Ground-state bootstrap of a circuit of five Josephson junctions on four islands

Superconducting islands 1, 2, 3 and 4 and the ground, 0, are joined by the junctions 1–2 (area 2), 1–4, 2–0, 2–4 and 3–0. A junction of the default area, 1, has capacitance C and Josephson energy 6, in units of e²/2C. A further capacitance 2C joins 1–3. H = 4nᵀc⁻¹n + V, where c is the capacitance matrix in units of C, nⱼ = −i ∂/∂φⱼ counts Cooper pairs, with no cut-off, and
  V = −6 cos φ₂ − 6 cos φ₃ − 6 cos(φ₁ − φ₄) − 12 cos(φ₁ − φ₂) − 6 cos(φ₂ − φ₄).
Bound the ground energy E₀ on both sides.

Bounds, including derived ones, are rounded outwards (lower ones down, upper ones up). Gaps and growth factors come from the printed numbers.

Here c = [5, −2, −2, −1; −2, 4, 0, −1; −2, 0, 3, 0; −1, −1, 0, 2], so the charging energy is (84n₁² + 120n₁n₂ + 112n₁n₃ + 144n₁n₄ + 76n₂² + 80n₂n₃ + 136n₂n₄ + 76n₃² + 96n₃n₄ + 128n₄²)/29. The ground state is invariant under (φ₁, φ₂, φ₃, φ₄) → (−φ₁, −φ₂, −φ₃, −φ₄). For an angle θ, write i[H, θ] = 2κm with [θ, m] = i, and V′ = i[m, V]. The stationarity of m sin tθ is the recursion 2κt⟨m cos tθ m⟩ = ⟨V′ sin tθ⟩ − ½κt³⟨cos tθ⟩. For instance, at t = 1:
  θ = φ₁ − φ₄: κ = 68/29, m = (3n₁ − 2n₂ + 2n₃ − 14n₄)/17, V′ = (−12 sin φ₂ + 12 sin φ₃ + 102 sin(φ₁ − φ₄) + 60 sin(φ₁ − φ₂) + 72 sin(φ₂ − φ₄))/17
    ⟨m cos θ m⟩ = (1479 − 578⟨cos(φ₁ − φ₄)⟩ + 1044⟨cos(φ₁ − φ₂)⟩ + 870⟨cos(φ₂ − φ₄)⟩ + 174⟨cos(φ₁ + φ₂ − φ₄)⟩ − 174⟨cos(φ₁ + φ₃ − φ₄)⟩ + 174⟨cos(φ₁ − φ₃ − φ₄)⟩ − 174⟨cos(φ₁ − φ₂ − φ₄)⟩ − 1479⟨cos(2φ₁ − 2φ₄)⟩ − 870⟨cos(2φ₁ − φ₂ − φ₄)⟩ − 1044⟨cos(φ₁ + φ₂ − 2φ₄)⟩)/2312
  θ = φ₁ − φ₂: κ = 40/29, m = 0.6n₁ − 0.4n₂ + 0.4n₃ + 0.1n₄, V′ = −2.4 sin φ₂ + 2.4 sin φ₃ + 3 sin(φ₁ − φ₄) + 12 sin(φ₁ − φ₂) − 3 sin(φ₂ − φ₄)
    ⟨m cos θ m⟩ = (1740 + 348⟨cos φ₁⟩ + 435⟨cos(φ₁ − φ₄)⟩ − 200⟨cos(φ₁ − φ₂)⟩ + 435⟨cos(φ₂ − φ₄)⟩ − 348⟨cos(φ₁ − φ₂ + φ₃)⟩ + 348⟨cos(φ₁ − φ₂ − φ₃)⟩ − 348⟨cos(φ₁ − 2φ₂)⟩ − 435⟨cos(2φ₁ − φ₂ − φ₄)⟩ − 1740⟨cos(2φ₁ − 2φ₂)⟩ − 435⟨cos(φ₁ − 2φ₂ + φ₄)⟩)/800

For a real periodic F, H is the local energy ε = (H exp F)/exp F plus a positive form in the operators ∂ⱼ − ∂ⱼF. Take
  F = 0.8 cos φ₂ + 0.8 cos φ₃ + 0.8 cos(φ₁ − φ₄) + 1.8 cos(φ₁ − φ₂) + 0.8 cos(φ₂ − φ₄)
  ∂₁F = −0.8 sin(φ₁ − φ₄) − 1.8 sin(φ₁ − φ₂)
  ∂₂F = −0.8 sin φ₂ + 1.8 sin(φ₁ − φ₂) − 0.8 sin(φ₂ − φ₄)
  ∂₃F = −0.8 sin φ₃
  ∂₄F = 0.8 sin(φ₁ − φ₄) + 0.8 sin(φ₂ − φ₄)
  ε = (−3924 − 576 cos φ₁ − 2830 cos φ₂ − 2830 cos φ₃ − 128 cos φ₄ − 3710 cos(φ₁ − φ₄) − 7668 cos(φ₁ − φ₂) + 608 cos 2φ₂ + 640 cos(φ₂ + φ₃) − 3710 cos(φ₂ − φ₄) − 640 cos(φ₂ − φ₃) + 608 cos 2φ₃ − 128 cos(φ₁ + φ₂ − φ₄) + 128 cos(φ₁ + φ₃ − φ₄) − 128 cos(φ₁ − φ₃ − φ₄) + 576 cos(φ₁ − φ₂ + φ₃) + 128 cos(φ₁ − φ₂ − φ₄) − 576 cos(φ₁ − φ₂ − φ₃) + 576 cos(φ₁ − 2φ₂) + 128 cos(2φ₂ − φ₄) − 128 cos(φ₂ + φ₃ − φ₄) + 128 cos(φ₂ − φ₃ − φ₄) + 544 cos(2φ₁ − 2φ₄) + 720 cos(2φ₁ − φ₂ − φ₄) + 1620 cos(2φ₁ − 2φ₂) + 768 cos(φ₁ + φ₂ − 2φ₄) + 720 cos(φ₁ − 2φ₂ + φ₄) + 544 cos(2φ₂ − 2φ₄))/725
A sum of squares proves ε ≥ −26.4, so E₀ ≥ −26.4.

At level L, an operator O combines products of up to L of V's exponentials, and of up to L − 1 with one nⱼ. Every state has ⟨O†O⟩ ≥ 0, and the ground state is stationary and has ⟨O†[H, O]⟩ ≥ 0 too. The least and greatest ⟨H⟩ that they allow bound E₀, by exactly checked semidefinite duals. The gap is from the lower bound to the best trial energy, relative to the zero-point energy, E₀ − min V ≈ 11.3.

L | operators | lower, from ⟨O†O⟩ alone | lower | upper | gap | seconds
1 | 15 | −25.63 | −25.48 | none | 0.067 | 0.1
2 | 99 | −24.772 | −24.739 | −22.02 | 0.0015 | 100

Trial states give E₀ ≤ −18.75 (a product state) and E₀ ≤ −24.722 (all |nⱼ| ≤ 9). With constraints left out at level 2:

restriction | lower | distance from the best trial energy grows by
no exponential multiplies an nⱼ | −24.88 | ×9.3
⟨O†[H, O]⟩ ≥ 0 only at level 1, stationarity kept | −24.771 | ×2.9
no new operator uses φ₂ − φ₄ | −24.742 | ×1.2

The constraints bound other means too. The last two columns are uncertified.

mean of | certified at level 2, with ⟨H⟩ ≤ the trial energy | an optimum of ⟨O†O⟩ ≥ 0 at level 1 | product state
cos(φ₁ − φ₂) | [0.8934, 0.8949] | 0.89 | 0.74
cos(φ₁ − φ₄) | [0.8276, 0.8305] | 0.83 | 0.65

With a flux phase of π on junction 2–4 instead, level 2 and a trial state put E₀ in [−16.998, −16.979], higher by at least 7.72. The harmonic approximation min V + ½Σω, with min V ≈ −36 and ω ≈ 2.88, 6.93, 6.93, 6.93, gives −24.165, which is provably too high.